Temple and Lehmann bounds for the exponential well in the s wave

In the continuum in three dimensions, H = −∇² + V(r) (ħ = 1, mass ½), with V(r) = −400e^(−r). Bound the lowest level E with ℓ = 0, using N-term polynomials in r times r e^(−6r) or in r² times r e^(−12.5r²) as reduced radial functions. Errors are relative to the binding energy.

Bounds are rounded outwards (lower ones down, upper ones up), and Temple's parameter ρ is rounded down. Errors and the gap come from the printed numbers.

Temple's bound, E ≥ ⟨H⟩ − σ²/(ρ − ⟨H⟩) with σ² = ⟨H²⟩ − ⟨H⟩², follows from (H − E)(H − ρ) ≥ 0. It needs a ρ above ⟨H⟩ and no higher than the rest of this sector's spectrum. Interval arithmetic shows V ≥ −165.01 − 0.287091/sinh²(2.1r) − 199.828125 sech²(2.1r). That Pöschl–Teller potential, a constant plus α²s(s − 1)/sinh²(αr) − α²b(b + 1) sech²(αr) with α = 2.1, s = 0.93 and b = 6.25, adds −α²(b − s − 2n)² to that constant for n nodes. It therefore has its second level at −165.01 − (2.1·3.32)² ≈ −213.62, so take ρ = −214. For reference, node counting gives −283.704143 < E < −283.704142. The tables give the N-term Ritz upper bound, that state's variance and Temple bound, and Lehmann's lower bound. Brackets give errors from the middle of the node count's interval.

For u = r e^(−6r), Hu/u = 12/r − 36 − 400e^(−r). ⟨1/r⟩ = 6 and ⟨e^(−r)⟩ = 1728/2197 ≈ 0.786527, so ⟨H⟩ ≈ −278.6108. The square is 144/r² − 864/r + 1296 − 9600e^(−r)/r + 28800e^(−r) + 160000e^(−2r), so ⟨H²⟩ ≈ 10368.0 − 5184.0 + 1296.0 − 49079.3 + 22652.0 + 100758.0 ≈ 80810.7 and σ² ≈ 3186.7. Temple subtracts 3186.7/64.611 ≈ 49.32.
With u normalized and ru added, the matrices of 1, H and H² are S ≈ [[1, 0.25], [0.25, 0.0833333]], H ≈ [[−278.611, −69.6025], [−69.6025, −21.3392]] and G ≈ [[80810.7, 19042.3], [19042.3, 5658.81]]. From the unrounded entries, Ritz's equation is λ² + 468.266λ + 52840.0 ≈ 0. Lehmann's bound, the best Temple bound in the span, is the root below ρ of det(G − ρH − λ(H − ρS)), here λ² − 344.340λ − 181280 ≈ 0.
N | Ritz | its σ² | its Temple bound | Lehmann
1 | −278.6 (1.8%) | 3190 | −328 (16%) | −328 (16%)
2 | −278.6 (1.8%) | 3250 | −329 (16%) | −287.1 (1.2%)
3 | −282.35 (0.48%) | 422 | −288.6 (1.7%) | −284.10 (0.14%)
4 | −283.57 (0.047%) | 88.0 | −284.9 (0.42%) | −284.00 (0.10%)
6 | −283.653 (0.018%) | 81.8 | −284.9 (0.42%) | −283.81 (0.037%)
8 | −283.7027 (0.00051%) | 0.679 | −283.7125 (0.0029%) | −283.7100 (0.0021%)
At N = 8 (70 ms), the Ritz state's innermost 1% of probability carries 40% of σ², and its outermost 1% carries 38%. The node count's ρ = −210.4 would take Lehmann's bound to −283.70506 (0.00032%).

For u = r e^(−12.5r²), Hu/u = 75 − 625r² − 400e^(−r). ⟨r²⟩ = 3/50 = 0.06 and ⟨e^(−r)⟩ ≈ 0.801548203, so ⟨H⟩ ≈ −283.119281. The square is 5625 − 93750r² + 390625r⁴ − 60000e^(−r) + 500000r²e^(−r) + 160000e^(−2r), so ⟨H²⟩ ≈ 5625.0000 − 5625.0000 + 2343.7500 − 48092.8922 + 22308.5802 + 103690.4397 ≈ 80249.8777 and σ² ≈ 93.350. Temple subtracts 93.350/69.119 ≈ 1.3506.
Adding r²u gives S ≈ [[1, 0.06], [0.06, 0.006]], H ≈ [[−283.119, −17.0969], [−17.0969, −1.5156]] and G ≈ [[80249.9, 4873.1], [4873.1, 394.505]]. From the unrounded entries, Ritz's equation is λ² + 484.4557λ + 56997.21 ≈ 0. Lehmann's is λ² + 442.6296λ + 44997.22 ≈ 0.
N | Ritz | its σ² | its Temple bound | Lehmann
1 | −283.11 (0.21%) | 93.4 | −284.47 (0.27%) | −284.47 (0.27%)
2 | −283.18 (0.18%) | 94.2 | −284.55 (0.30%) | −284.43 (0.26%)
3 | −283.668 (0.013%) | 15.2 | −283.89 (0.066%) | −283.88 (0.062%)
4 | −283.673 (0.011%) | 12.9 | −283.86 (0.055%) | −283.85 (0.051%)
6 | −283.6986 (0.0020%) | 3.932 | −283.756 (0.018%) | −283.753 (0.017%)
8 | −283.7023 (0.00065%) | 1.78 | −283.728 (0.0084%) | −283.728 (0.0084%)
At N = 8 (1.3 s), the Ritz state's innermost 1% of probability carries 40% of σ², and its outermost 1% carries 7%.

With ρ = −214, the tables give at best −283.7100 ≤ E ≤ −283.7027, a gap of 0.0026%.